Classical spins with off-diagonal terms on the square-octagon lattice, with J₁, J₂ and Γ₂

The infinite square-octagon lattice consists of the integer points (x, y) with exactly one coordinate divisible by 3, with metric R² = x² + y². Each site has a classical unit vector S in three dimensions, and each pair of class 1 has the energy J₁ S·S′ and each pair of class 2 has the energy J₂ S·S′ − Γ₂ n_αn_β(S_αS′_β + S_βS′_α). For the separation (x, y) from S to S′, n is the shortest integer vector along (x, y, 0), and α, β are the axes on which n is not zero.

class | R² | example | pairs per site
1 | 1 | (1,0) to (2,0) | 1/2
2 | 2 | (1,0) to (0,1) | 1

Bound the ground-state energy per site, E₀, for (J₁, J₂, Γ₂) = (−1, 1, −3), (1, 3, 3), (−2, 3, −1) and (1, 3, −1).

Lower bounds given as decimals are rounded down. Gaps come from the printed bounds.

The Luttinger–Tisza method relaxes |S| = 1 on every site to ⟨|S|²⟩ = 1 on average. The energy is then a quadratic form in Fourier modes, so E₀ ≥ min λ(k), where λ is the lowest eigenvalue of Λ = ½ Σ M e^(ik·r), summed over the separations r from one sublattice to another, with M the matrix of a bond S·MS′. Here k·r = ux + vy, and the sublattices are those of (0,1), (1,0), (0,2) and (2,0). The nonzero upper entries are
Λ(1x,2x) = Λ(1y,2y) = Λ(1z,2z) = (1/2)J₂ e^(i(u−v))
Λ(1x,2y) = Λ(1y,2x) = (1/2)Γ₂ e^(i(u−v))
Λ(1x,3x) = Λ(1y,3y) = Λ(1z,3z) = (1/2)J₁ e^(iv)
Λ(1x,4x) = Λ(1y,4y) = Λ(1z,4z) = Λ(2x,3x) = Λ(2y,3y) = Λ(2z,3z) = (1/2)J₂ e^(i(−u−v))
Λ(1x,4y) = Λ(1y,4x) = Λ(2x,3y) = Λ(2y,3x) = −(1/2)Γ₂ e^(i(−u−v))
Λ(2x,4x) = Λ(2y,4y) = Λ(2z,4z) = (1/2)J₁ e^(iu)
Λ(3x,4x) = Λ(3y,4y) = Λ(3z,4z) = (1/2)J₂ e^(i(−u+v))
Λ(3x,4y) = Λ(3y,4x) = (1/2)Γ₂ e^(i(−u+v))

Symmetric points of the zone, with some exact eigenvalues, are:
k₁ = (0°, 0°): (−J₁ − 2Γ₂)/2 (×2), (J₁ − 2J₂)/2 (×3), −J₁/2 (×2), (2Γ₂ − J₁)/2 (×2), (J₁ + 2J₂)/2 (×3)
k₂ = (60°, 0°): −J₁/2, J₁/2, and ten more
k₃ = (60°, 60°): (−J₁ − 2J₂)/2 (×3), (J₁ − 2Γ₂)/2 (×2), J₁/2 (×2), (2J₂ − J₁)/2 (×3), (J₁ + 2Γ₂)/2 (×2)

For (−1, 1, −3), the largest singular value of M is 1 in class 1 and 4 in class 2, so term by term E₀ ≥ −(1/2)·1 − 4 = −9/2.
In floating point, λ = −5/2, −3.0414, −7/2 at the symmetric points. The least found is −7/2, at k₃. A grid of N steps along each reciprocal period misses at most B(2π/N)²/8, where B sums bounds on Λ's second derivatives in those phases. With B = 1, the grids N = 8, 64, 8192 (refined only where needed, in interval arithmetic) each have the least λ = −7/2, and so prove E₀ ≥ −3.578, −3.5013, −3.5001, in 0.2 s.
Coplanar spins with periods (3,3), (3,−3), pointing along [0,−1,0] at (1,0), (2,0); [−1,0,0] at (0,1), (0,2); [1,0,0] at (0,−1), (3,1); [0,1,0] at (−1,0), (4,0), have energies per site, coupling by coupling, of (−1/2, 0, −3) and E = −7/2. So −3.5001 ≤ E₀ ≤ −7/2. Relative to the size of the upper bound, the gaps were 29% (terms) and 0.0029% (Luttinger–Tisza, all from the grid and rounding).

For (1, 3, 3), the largest singular value of M is 1 in class 1 and 6 in class 2, so term by term E₀ ≥ −(1/2)·1 − 6 = −13/2.
Here λ = −7/2, −3.0414, −7/2 at the symmetric points. The least found is −7/2, at k₁ and k₃. With B = 13/9, the grids N = 8, 64, 2048 each have the least λ = −7/2, and so prove E₀ ≥ −3.62, −3.5018, −3.5001, in 10 s.
Coplanar spins with periods (3,0), (0,3), pointing along [0,1,0] at (1,0); [−1,0,0] at (0,1); [0,−1,0] at (2,0); [1,0,0] at (0,2), have energies (−1/2, 0, −3) and E = −7/2. So −3.5001 ≤ E₀ ≤ −7/2. The gaps were 86% (terms) and 0.0029% (Luttinger–Tisza, all from the grid and rounding).

For (−2, 3, −1), the largest singular value of M is 2 in class 1 and 4 in class 2, so term by term E₀ ≥ −(1/2)·2 − 4 = −5.
Here λ = −4, −3.1623, −2 at the symmetric points. The least found is −4, at k₁. With B = 10/9, the grids N = 8, 64, 8192 each have the least λ = −4, and so prove E₀ ≥ −4.086, −4.0014, −4.0001.
Collinear spins with periods (3,0), (0,3), pointing along [0,−1,0] at (1,0), (2,0); [0,1,0] at (0,1), (0,2), have energies (−1, −3, 0) and E = −4. So −4.0001 ≤ E₀ ≤ −4. The gaps were 25% (terms) and 0.0025% (Luttinger–Tisza, all from the grid and rounding).

For (1, 3, −1), the largest singular value of M is 1 in class 1 and 4 in class 2, so term by term E₀ ≥ −(1/2)·1 − 4 = −9/2.
Here λ = −5/2, −3.0414, −7/2 at the symmetric points. The least found is −7/2, at k₃. With B = 1, the grids N = 8, 64, 8192 each have the least λ = −7/2, and so prove E₀ ≥ −3.578, −3.5013, −3.5001, in 0.1 s.
Collinear spins with periods (3,3), (3,−3), pointing along [0,0,−1] at (1,0), (0,2), (−1,0), (3,1); [0,0,1] at (0,1), (2,0), (0,−1), (4,0), have energies (−1/2, −3, 0) and E = −7/2. So −3.5001 ≤ E₀ ≤ −7/2. The gaps were 29% (terms) and 0.0029% (Luttinger–Tisza, all from the grid and rounding).